Temple and Schur bounds for Cu₃Fe₂ as a 5-site fragment of the square lattice

Sites 1, 2, 5 are Cu²⁺ (s = 1/2); sites 3, 4 are Fe³⁺ (s = 5/2). H = Σ J Sᵢ·Sⱼ over 5 bonds (model values, cm⁻¹):
J = 40 on 2–3, 4–5
J = 30 on 1–4
J = 10 on 1–2, 2–5
Bound E(S), the lowest energy of total spin S, and find the ground state's spin.

Bounds are rounded outwards (lower ones down, upper ones up), and the squared elements w and the terms of Schur's sum are rounded up. Errors and differences come from the printed numbers.

With S(…) summing spins, H is H₀ = 40 S₄·S₅ + 30 S₁·S(4,5) + 40 S₂·S₃ plus V = 10 S₁·S₂ − 30 S₁·S₅ + 10 S₂·S₅. If S(4,5), S(1,4,5) and S(2,3) have spins a, b and c, H₀ has Kambe's levels ε = 5 a(a+1) + 15 b(b+1) + 20 c(c+1) − 391.25. Piece by piece,
  10 S₂·S(1,5) ≥ −10×(1/2)×(1 + 1) = −10
  −30 S₁·S₅ ≥ −30×(1/2)×(1/2) = −7.5
So V ≥ −10 − 7.5 = −17.5.

By Weyl, a sector's nth level is at least its nth ε − 17.5; ρ is this bound for n = 2. Its first Kambe state has ⟨H⟩ = η ≥ E, where each bond of V adds J × projection factors × the dot product of the groups it joins. V's squared elements w to other states follow from 6j symbols, and only nonzero ones are listed. Temple gives E ≥ η − Σw/(ρ − η) if η < ρ. The Schur complement gives E ≥ L if L < ρ and Σ w/(ε − 17.5 − L) ≤ η − L.

S = 1/2, 6 multiplets: (a, b, c) = (2, 3/2, 2) at ε = −185, (2, 5/2, 2) at −110, (3, 5/2, 2) at −80, (2, 5/2, 3) at 10, …
  η = −185 + 10×(−1/5)×(−1/6)×(−9/2) − 30×(−1/6)×(−3/2) + 10×(−1/6)×(−1/5)×(−9/2) = −195.5, and ρ = −127.5.
  To (2, 5/2, 2) at −110: w = (6×10 + 10)²×1/5400 < 0.9075
  To (3, 5/2, 2) at −80: w = 10²×7/1080 < 0.6482
  To (2, 5/2, 3) at 10: w = (6×10 + 10)²×7/1080 < 31.76
  To (3, 5/2, 3) at 40: w = 10²×49/216 < 22.69
  Temple: E ≥ −195.5 − 56.0057/68 ≥ −196.324.
  Schur: L = −195.793 works, as 0.9075/68.293 + 0.6482/98.293 + 31.76/188.293 + 22.69/218.293 ≤ 0.0133 + 0.0066 + 0.1687 + 0.104 = 0.2926 ≤ 0.293.

S = 3/2, 8 multiplets: (a, b, c) = (2, 3/2, 2) at ε = −185, (2, 5/2, 2) at −110, (3, 5/2, 2) at −80, (2, 3/2, 3) at −65, …
  η = −185 + 10×(−1/5)×(−1/6)×(−3) − 30×(−1/6)×(−3/2) + 10×(−1/6)×(−1/5)×(−3) = −194.5, and ρ = −127.5.
  To (2, 5/2, 2) at −110: w = (6×10 + 10)²×7/10800 < 3.176
  To (3, 5/2, 2) at −80: w = 10²×49/2160 < 2.2686
  To (2, 3/2, 3) at −65: w = (10 + 10)²×7/400 = 7
  To (2, 5/2, 3) at 10: w = (6×10 + 10)²×7/1350 < 25.408
  To (3, 5/2, 3) at 40: w = 10²×49/270 < 18.149
  Temple: E ≥ −194.5 − 56.0016/67 ≥ −195.336.
  Schur: L = −194.852 works, as 3.176/67.352 + 2.2686/97.352 + 7/112.352 + 25.408/187.352 + 18.149/217.352 ≤ 0.04716 + 0.02331 + 0.06231 + 0.13562 + 0.08351 = 0.35191 ≤ 0.352.

S = 5/2, 8 multiplets: (a, b, c) = (2, 3/2, 2) at ε = −185, (2, 5/2, 2) at −110, (3, 5/2, 2) at −80, (2, 3/2, 3) at −65, …
  η = −185 + 10×(−1/5)×(−1/6)×(−1/2) − 30×(−1/6)×(−3/2) + 10×(−1/6)×(−1/5)×(−1/2) = −1157/6, between −192.8334 and −192.8333, and ρ = −127.5.
  To (2, 5/2, 2) at −110: w = (6×10 + 10)²×1/900 < 5.445
  To (3, 5/2, 2) at −80: w = 10²×7/180 < 3.889
  To (2, 3/2, 3) at −65: w = (10 + 10)²×8/225 < 14.23
  To (2, 5/2, 3) at 10: w = (6×10 + 10)²×1/300 < 16.34
  To (3, 5/2, 3) at 40: w = 10²×7/60 < 11.67
  Temple: E ≥ −192.8334 − 51.574/65.3333 ≥ −193.623.
  Schur: L = −193.228 works, as 5.445/65.728 + 3.889/95.728 + 14.23/110.728 + 16.34/185.728 + 11.67/215.728 ≤ 0.0829 + 0.0407 + 0.1286 + 0.088 + 0.0541 = 0.3943 ≤ 0.3946.

S = 7/2, 8 multiplets: (a, b, c) = (2, 3/2, 2) at ε = −185, (2, 5/2, 2) at −110, (3, 5/2, 2) at −80, (2, 3/2, 3) at −65, …
  η = −185 + 10×(−1/5)×(−1/6)×3 − 30×(−1/6)×(−3/2) + 10×(−1/6)×(−1/5)×3 = −190.5, and ρ = −127.5.
  To (2, 5/2, 2) at −110: w = (6×10 + 10)²×1/900 < 5.445
  To (3, 5/2, 2) at −80: w = 10²×7/180 < 3.889
  To (2, 3/2, 3) at −65: w = (10 + 10)²×3/80 = 15
  To (2, 5/2, 3) at 10: w = (6×10 + 10)²×1/720 < 6.806
  To (3, 5/2, 3) at 40: w = 10²×7/144 < 4.862
  Temple: E ≥ −190.5 − 36.002/63 ≥ −191.072.
  Schur: L = −190.827 works, as 5.445/63.327 + 3.889/93.327 + 15/108.327 + 6.806/183.327 + 4.862/213.327 ≤ 0.086 + 0.0417 + 0.1385 + 0.0372 + 0.0228 = 0.3262 ≤ 0.327.

Diagonalization certifies −195.77955 ≤ E(1/2) ≤ −195.77954. Errors from that upper end, relative to η − E ≈ −195.5 + 195.77954 = 0.27954, with Schur and Ritz keeping the lowest Kambe states exactly:
  Weyl: ≥ −202.5 (2404%)
  Temple: ≥ −196.324 (195%)
  1 state: ≥ −195.793 (4.8%), ≤ −195.5 (100%)
  2 states: ≥ −195.793 (4.8%), ≤ −195.509 (96.8%)
  3 states: ≥ −195.791 (4.1%), ≤ −195.517 (94%)
  5 states: ≥ −195.77955 (<0.01%), ≤ −195.77954 (<0.01%)

For other spins Weyl gives E(9/2) ≥ −127.5 from (2, 5/2, 2), E(11/2) ≥ −7.5 from (2, 5/2, 3), E(13/2) ≥ 127.5 from (3, 7/2, 3). So S = 1/2 is lowest, by between −194.852 + 195.77954 = 0.92754 and −194.5 + 195.77955 = 1.27955 cm⁻¹.